A moment bootstrap for the extended Hubbard model on the kagome lattice at n = 2/3

Spin-½ electrons move on an infinite two-dimensional lattice with sites A, B and C in each cell. Each cell's bonds, with the far end's cell offset in brackets, are A–B, A–C, B–C, B–A(1,0), C–A(0,1), B–C(1,−1). Each site has four bonds.

  H = Σ_bonds [−t T_ij + V n_i n_j] + Σ_sites U d_i,

with T_ij = Σ_σ (c†_iσ c_jσ + h.c.), n_i = n_i↑ + n_i↓ and d_i = n_i↑ n_i↓. Here t = 1, V = 1.5 and U = 2. There are n = 2/3 electrons per site, or 2 per cell, and e is the ground-state energy per site. Which families of operators raise the lower bound on e most?

Bounds on e are rounded outwards (lower ones down, upper ones up). Gaps and percentages come from the rounded bounds.

For any operators O_a, the matrix ⟨O_a† O_b⟩ is positive semidefinite. The expectation values (moments) of a ground state averaged over the symmetries of H obey this. So the least energy of all symmetric moments that do, and that have the given density, is a lower bound, which a sum of squares certifies. Sites are named by position, so B10 is site B of cell (1,0). The equation of motion
  [c↑(A11), H] = −[c↑(B01) + c↑(C10) + c↑(B11) + c↑(C11)] + 2 n↓(A11) c↑(A11) + 1.5 [n(B01) + n(C10) + n(B11) + n(C11)] c↑(A11)
suggests which O to try.

Positive density matrices on single bonds, kept throughout, give e ≥ −2.0411. At that optimum the amplitudes g = ⟨c†_i↑ c_j↑⟩ around a site have Σg² = 4 × 0.3284² ≈ 0.431, above Pauli's limit ⟨n↑⟩(1 − ⟨n↑⟩) = 0.333 × 0.667 ≈ 0.222. Operators are taken from windows: those of radius 0 to 2, counted in bonds, around the sites A00 B00 hold 2, 7 and 17 sites. Taking as O every c_i and c†_i in the largest window gives −1.4097. That optimum has Σg² = 4 × 0.220² ≈ 0.194. The site is empty, spin up, spin down or doubly occupied with probabilities 0.4956, 0.17105, 0.17105 and 0.1623, for which Cauchy–Schwarz allows 0.17105(√0.4956 + √0.1623)² ≈ 0.210. Adding b_iσ = (2n_i,−σ − 1)c_iσ gives −1.2678. With windows of radius 0, 1 and 2 this bound is −2.0411, −1.3345 and −1.2678.

Upper bounds come from trial states. Uncorrelated sites, filled at random so as to minimize just the on-site terms, have energy 4/3. A Hartree–Fock state with no appreciable local spins and about equal densities on all sites gives e ≤ −0.4369. Separate strips holding 8/9 of the bonds, in matrix-product states of bond dimension 50, give e ≤ −0.3275. A gap is the distance from a lower bound to −0.4369, relative to the energy 4/3 + 0.4369 ≈ 1.7702 gained over the uncorrelated sites.

Each round now tries every remaining family and keeps the best. One-site operators fill the window of radius 2, and the others that of radius 1, which has 9 bonds. Here a pair i, j is a bond; a triple i, j, k is any three connected sites; l is two bonds from i; ñ_i = n_i − 1; S is the spin. Adjoints and all spin components are included. The 3-site ρ is the density matrix of the sites A00 B00 C00, A01 B01 C10 and A00 B00 A10. A ground state also has ⟨[H, O]⟩ = 0, which is tried for number-conserving O of low degree whose equation needs no new moments. Each entry is the rise of the rounded lower bound, in percent of the distance 0.8309 from −1.2678 to the upper bound, and 0 stands for anything under 0.05.
family | new moments at first | round 1 | round 2 | round 3
{n_i, n_i², S_i, c†_i c_j} | 149 | 66.7 | 1.4 | 0.8
{c_i c_i, c_i c_j} | 53 | 14.2 | 0 | 0.9
ñ_i c_j | 105 | 75.3 | kept | kept
S_i c_j | 132 | 9.3 | 2.9 | 2.1
c†_i c_j c_j | 106 | 3.7 | 1.4 | 1.0
S_i b_j | 132 | 2.3 | 0.2 | 0.9
c†_i c_j c_k | 793 | 0 | 5.2 | kept
c_i c_l | 30 | 0 | 0 | 0
ñ_i c_l | 146 | 0 | 3.9 | 1.2
3-site ρ | 114 | 46.3 | 0.6 | 0.6
⟨[H, O]⟩ = 0 | 0 | no equations | 0 | 0.8
Once ñ_i c_j is in, the gain from c†_i c_j c_k grows from 0% to 5.2%. Once ñ_i c_j is in, the gain from ñ_i c_l grows from 0% to 3.9%. Most of what {n_i, n_i², S_i, c†_i c_j} offered in round 1 is also supplied by ñ_i c_j. Most of what 3-site ρ offered in round 1 is also supplied by ñ_i c_j.

In the ladder each row adds to those above it. The last columns are some uncertified means at one optimum. Sums and limits use their unrounded values.
added | moments | largest matrix | seconds for this solve alone | lower bound | gap | d_i | T_ij | n_i n_j | S_i·S_j | Σg² | its Cauchy–Schwarz limit
bonds only | 10 | 4 | <0.1 | −2.0411 | 91% | 0.104 | 1.313 | 0.126 | −0.095 | 0.431 | 0.222
c_i | 23 | 17 | <0.1 | −1.4097 | 55% | 0.162 | 0.880 | 0.009 | −0.007 | 0.194 | 0.210
b_i | 53 | 34 | <0.1 | −1.2678 | 47% | 0.135 | 0.863 | 0.063 | −0.047 | 0.186 | 0.219
ñ_i c_j | 158 | 52 | 0.1 | −0.6423 | 12% | 0.130 | 0.840 | 0.260 | −0.109 | 0.177 | 0.221
c†_i c_j c_k | 1102 | 118 | 4 | −0.5995 | 9.2% | 0.127 | 0.844 | 0.278 | −0.103 | 0.178 | 0.221
S_i c_j | 1433 | 136 | 7 | −0.5821 | 8.2% | 0.126 | 0.846 | 0.286 | −0.069 | 0.179 | 0.221

From the bound −0.5821 after round 3, leaving out ñ_i c_j costs 0.4303; c_i costs 0.1810; c†_i c_j c_k costs 0.0361; b_i costs 0.0281; S_i c_j costs 0.0174.

The gap 0.1452 of the best bound splits among the terms of H by the difference of their uncertified means:
term | coefficient per site | mean in the bound | in the best trial state | part of the gap
d_i | 2 | 0.12568 | 0.11111 | −0.0291
T_ij | −2 | 0.84600 | 0.85815 | −0.0243
n_i n_j | 3 | 0.28620 | 0.35239 | 0.1986

Result: −0.5821 ≤ e ≤ −0.4369, a gap of 8.2%.